A wire network of four cells at flux 1/8 per square

1 1 ·
2 3 4

Equal digits mark the unit squares of one cell, and thin wires follow the cells' outlines. With f = 1/8 flux quanta per square, bound the lowest eigenvalue λ of (−i d/ds − a)², where a is the vector potential along a wire and junctions are Kirchhoff. In a superconductor, λ sets the Little–Parks shift of Tc.

Bounds are rounded outwards (lower ones down, upper ones up). Percentages come from the printed bounds.

From the picture's lower left corner, the junctions are at A(0, 1), B(1, 1), C(2, 1), D(1, 0), E(2, 0). A ring of length P whose flux is δ from an integer costs at least (2πδ/P)². Share out each wire's kinetic energy among rings:

cells enclosed | wires | P | flux | level | share | share×level ≥
1 | AB AC BC | 6 | 1/4 | π²/144 | 1/4 | 0.0171
2 | AB AD BD | 4 | 1/8 | π²/256 | 1/4 | 0.0096
3 | BC BD CE DE | 4 | 1/8 | π²/256 | 1/4 | 0.0096
4 | CE CE′ | 4 | 1/8 | π²/256 | 1/2 | 0.0192
1, 2 | AC AD BC BD | 8 | 3/8 | 9π²/1024 | 1/4 | 0.0216
1, 2, 3 | AC AD CE DE | 8 | 1/2 | π²/64 | 1/4 | 0.0385
1, 3, 4 | AB AC BD CE′ DE | 10 | 1/2 | π²/100 | 1/4 | 0.0246
2, 3, 4 | AB AD BC CE′ DE | 8 | 3/8 | 9π²/1024 | 1/4 | 0.0216

No wire's shares may exceed 1 in all, and each wire collects share×level from every ring through it. The phase θ is for later.

wire | cells beside it | ℓ | θ = 2πf∫x dy | share used | cost per probability
AB | 1, 2 | 1 | 0 | 1 | 0.0171 + 0.0096 + 0.0246 + 0.0216 = 0.0729
AC | 1 | 4 | −π/2 | 1 | 0.0171 + 0.0216 + 0.0385 + 0.0246 = 0.1018
AD | 2 | 2 | 0 | 1 | 0.0096 + 0.0216 + 0.0385 + 0.0216 = 0.0913
BC | 1, 3 | 1 | 0 | 1 | 0.0171 + 0.0096 + 0.0216 + 0.0216 = 0.0699
BD | 2, 3 | 1 | −π/4 | 1 | 0.0096 + 0.0096 + 0.0216 + 0.0246 = 0.0654
CE | 3, 4 | 1 | −π/2 | 1 | 0.0096 + 0.0192 + 0.0385 = 0.0673
CE′ | 4 | 3 | −3π/4 | 1 | 0.0192 + 0.0246 + 0.0216 = 0.0654
DE | 3 | 1 | 0 | 1 | 0.0096 + 0.0385 + 0.0246 + 0.0216 = 0.0943

The cheapest wire bounds the whole, so λ ≥ 0.0654, set by BD and CE′. From above, London's trial state has constant modulus. If its phase winds (0, 0, 0, 0) times around the cells, its loop currents 2πj obey Kirchhoff's equations, with lengths as resistances and winding − flux as the source:

6j₁ − j₂ − j₃ = −1/4
−j₁ + 4j₂ − j₃ = −1/8
−j₁ − j₂ + 4j₃ − j₄ = −1/8
−j₃ + 4j₄ = −1/8

Thus j = (−52, −53, −61, −40)/792, and Σj×(right side) = 43/1056. Times 4π², over the total length 14, this gives λ ≤ 0.1149. The windings (1, 0, 0, 0) give the next-lowest value, 0.2763.

Solving on each wire gives an exact count. The levels below k² number Σ⌊kℓ/π⌋ plus the negative pivots of the Hermitian matrix with diagonal Σ cot kℓ and off-diagonals −Σexp(iθ)/sin kℓ.

Here every kℓ is below π, so only the pivots count.

k | pivots, A to E | count
0.3335 | 4.40, 6.54, 4.91, 3.43, 0.0018 | 0
0.3336 | 4.40, 6.54, 4.91, 3.43, −0.00067 | 1

The count gives 0.111222 ≤ λ ≤ 0.111289. The rings reach 59% of that upper bound, and London's exceeds it by 3.2%.

The three methods at this and other fields:

flux f | rings' bound, best shares | λ | London's bound | windings
1/20 | 0.0111 | 0.0183 to 0.0184 | 0.0184 | (0, 0, 0, 0)
1/10 | 0.0444 | 0.0722 to 0.0723 | 0.0735 | (0, 0, 0, 0)
1/8 | 0.0684 | 0.111222 to 0.111289 | 0.115 | (0, 0, 0, 0)
1/5 | 0.0986 | 0.210 to 0.211 | 0.234 | (1, 0, 0, 0)
3/10 | 0.141 | 0.244 to 0.245 | 0.305 | (1, 0, 0, 0)
2/5 | 0.0820 | 0.242 to 0.243 | 0.386 | (1, 0, 1, 0)
1/2 | 0.154 | 0.229 to 0.230 | 0.404 | (1, 0, 1, 0)